Ising model on the ruby lattice, with J₁, J₂, J₄, W and h

The infinite ruby lattice has sites (−1,−1), (2,−1), (1,1), (3,1), (−1,2), (1,3), repeated with periods (5,0) and (0,5), with metric R² = x² + xy + y². Each site has a spin σ = ±1, and H = Σ J σᵢσⱼ + Σ W σᵢσⱼσₖ − Σ h σᵢ, counting each pair once, with couplings labelled by symmetry class. W acts on every image of the equilateral triangle (1,1), (3,1), (1,3) (1/3 per site).

class | R² | example | pairs per site
1 | 3 | (2,−1) to (1,1) | 1
2 | 4 | (1,1) to (3,1) | 1
4 | 9 | (−2,1) to (1,1) | 1

Bound the ground-state energy per site, E₀, for (J₁, J₂, J₄, W, h) = (4, −3, 2, −2, 3), (3, −2, 1, −1, 6) and (8, −1, 2, 2, 19).

With spatial averages M = ⟨σ⟩, C = ⟨σᵢσⱼ⟩ and T = ⟨σᵢσⱼσₖ⟩, the energy per site is E = J₁C₁ + J₂C₂ + J₄C₄ + (1/3)WT − hM. An inequality that holds in every state of a small cluster can be averaged over all the cluster's symmetry images. That makes it a linear constraint on these moments in any configuration, periodic or not. Below, a, b, c, … are the values on a cluster's sites, in order, and brackets give the classes of their pairs. Each step adds a constraint that the last optimum violates, and minimizes E again. The steps were picked from a wider search, with the final certificate known.

For (4, −3, 2, −2, 3), E = −3M + 4C₁ − 3C₂ + 2C₄ − (2/3)T. Term by term, E ≥ −38/3 at the moments (M, C₁, C₂, C₄, T) = (1, −1, 1, −1, 1).
On the pair a (2,−1), b (1,1) [in class 1], L₁ = ⟨(1−a)(1−b)⟩ = 1 − 2M + C₁ ≥ 0. It was −2 at the last optimum; now linear programming gives E ≥ −29/3 at (0, −1, 1, −1, 1).
On the triangle a (−2,1), b (1,1), c (−1,2) [ac, bc in class 1; ab in 4], ⟨(a+b+c)²⟩ = 3 + 4C₁ + 2C₄ ≥ 1, as the sum is odd, so L₂ = 1 + 2C₁ + C₄ ≥ 0. It was −2; now E ≥ −43/6 at (1/2, 0, 1, −1, 1).
On (1,−2), (−2,1), (1,1) [all pairs in class 4], (a+b+c)² ≥ 1 gives L₃ = 1 + 3C₄ ≥ 0. It was −2; now E ≥ −20/3 at (1/3, −1/3, 1, −1/3, 1).
On (1,1), (3,1), (1,3), add these lines, whose means follow the arrows:
  a + b + c → 3M
  −(ab + ac + bc) → −3C₂
  −3abc → −3T
Over 2³ states the least sum is −3, so L₄ = 1 + M − C₂ − T ≥ 0. It was −2/3; now E ≥ −56/9 at (1/3, −1/3, 1, −1/3, 1/3).
On a (2,−1), b (4,−1), c (1,1), d (3,1), e (−1,2), f (4,2), g (1,3), k (2,4), add:
  −(a + b + c + d + g) − 2(e + f) → −9M
  2df + ac + bd + ce + gk → 6C₁
  −ab − 2fk → −3C₂
  2bf + ae → 3C₄
  eg − dk → 0, in a further class 3, with R² = 7
  ek − bk → 0, in a further class 7, with R² = 19
  −cdg → −T
Over 2⁸ states the least sum is −8, so L₅ = 8 − 9M + 6C₁ − 3C₂ + 3C₄ − T ≥ 0. It was −4/3; now E ≥ −86/15 at (1/5, −3/5, 1, 1/5, 1/5).
The certificate is E + 86/15 = (9/10)L₂ + (3/10)L₄ + (11/30)L₅ + (8/5)(1 − C₂), in which no term is negative. From above, a search of periodic cells suggests σ = −1 only where 19x − y ≡ 1, 3, 6, 8, 12, 14, 26, 28, 32, 34, 37, 39 mod 40 (48-site cell). Per cell 36 of 48, 0 of 48 and 20 of 48 pairs are antiparallel, and the moments are (1/4, −1/2, 1, 1/6, 1/4), so −86/15 ≤ E₀ ≤ −67/12. The gap, (9/10)·(1/6) = 3/20, comes from L₂ = 1/6. The search did not close it.
Relative to the ordering energy (a uniformly random configuration’s energy minus this one’s), 67/12, the gap went 127%, 73%, 28%, 19%, 11%, 2.7%, and dropping one constraint widens it to 24% (L₂), 7.5% (L₄) or 11% (L₅). The simpler choice of σ = −1 only where x ≡ 2, 4 mod 5 (6-site cell) has moments (0, −1, 1, 1, 0), so the certificate's nonzero term is L₅ = 2, and it lies (11/30)·2 = 11/15 above the lower bound.

For (3, −2, 1, −1, 6), E = −6M + 3C₁ − 2C₂ + C₄ − (1/3)T. With L₁ to L₅, E ≥ −17/3 at (1, 1, 1, −1/3, 1).
On (−2,1), (1,1) [in class 4], L₆ = ⟨(1−a)(1−b)⟩ = 1 − 2M + C₄ ≥ 0. It was −4/3; now E ≥ −31/6 at (1/2, 0, 1, 0, 1/2).
The certificate is E + 31/6 = (7/4)L₁ + (1/8)L₄ + (5/24)L₅ + (3/8)L₆ + (5/4)(1 − C₂). Take σ = −1 only at (−1,−3), (−3,−1), (−1,−1), (1,1), (3,1), (1,3), with periods (10,0), (0,10) (24-site cell). Per cell 12 of 24, 0 of 24 and 12 of 24 pairs are antiparallel, which matches the optimum, so E₀ = −31/6.
Relative to the ordering energy, 31/6, the gap went 9.7%, 0, and dropping one constraint reopens it to 29% (L₁), 1.1% (L₄), 5.4% (L₅) or 9.7% (L₆). For general couplings the multipliers are (3h − 2J₁ − 6J₄ − W)/4 on L₁, (h − 2J₁ − 2J₄ − 3W)/8 on L₄, (6J₁ + 6J₄ + W − 3h)/24 on L₅, (2J₄ + 3h − 6J₁ − W)/8 on L₆ and (W + h − 2J₁ − 4J₂ − 2J₄)/4 on (1 − C₂). Varying h alone, the proof holds for 5 ≤ h ≤ 23/3. Above 23/3 the structure is beaten by σ = +1 everywhere, with moments (1, 1, 1, 1, 1).

For (8, −1, 2, 2, 19), E = −19M + 8C₁ − C₂ + 2C₄ + (2/3)T. With L₁ to L₆, E ≥ −34/3 at (1/3, −1/3, 1, −1/3, −1).
On the sites of L₄, add:
  −(a + b + c) → −3M
  −(ab + ac + bc) → −3C₂
  3abc → 3T
Over 2³ states the least sum is −3, so L₇ = 1 − M − C₂ + T ≥ 0. It was −4/3; now E ≥ −31/3 at (1/3, −1/3, 2/3, −1/3, 0).
The certificate is E + 31/3 = (15/2)L₁ + (1/6)L₃ + (1/12)L₅ + (5/4)L₆ + (3/4)L₇. Take σ = −1 only at (−1,−3), (−3,−1), (−1,−1), (1,1), (3,1), (1,3), (−3,4), (3,6), with periods (10,0), (0,10) (24-site cell). Per cell 16 of 24, 4 of 24 and 16 of 24 pairs are antiparallel, which matches the optimum, so E₀ = −31/3.
Relative to the ordering energy, 31/3, the gap went 9.7%, 0, and dropping one constraint reopens it to 139% (L₁), 1.1% (L₅), 16% (L₆) or 9.7% (L₇). Dropping just L₃ costs nothing. As M = 1/3 + (1/6)L₃ − (1/2)L₆, any configuration within ε of E₀ has 1/3 − (2/5)ε ≤ M ≤ 1/3 + ε.

The searches whose results were kept took 0.1 s, with candidate clusters and inequalities already listed.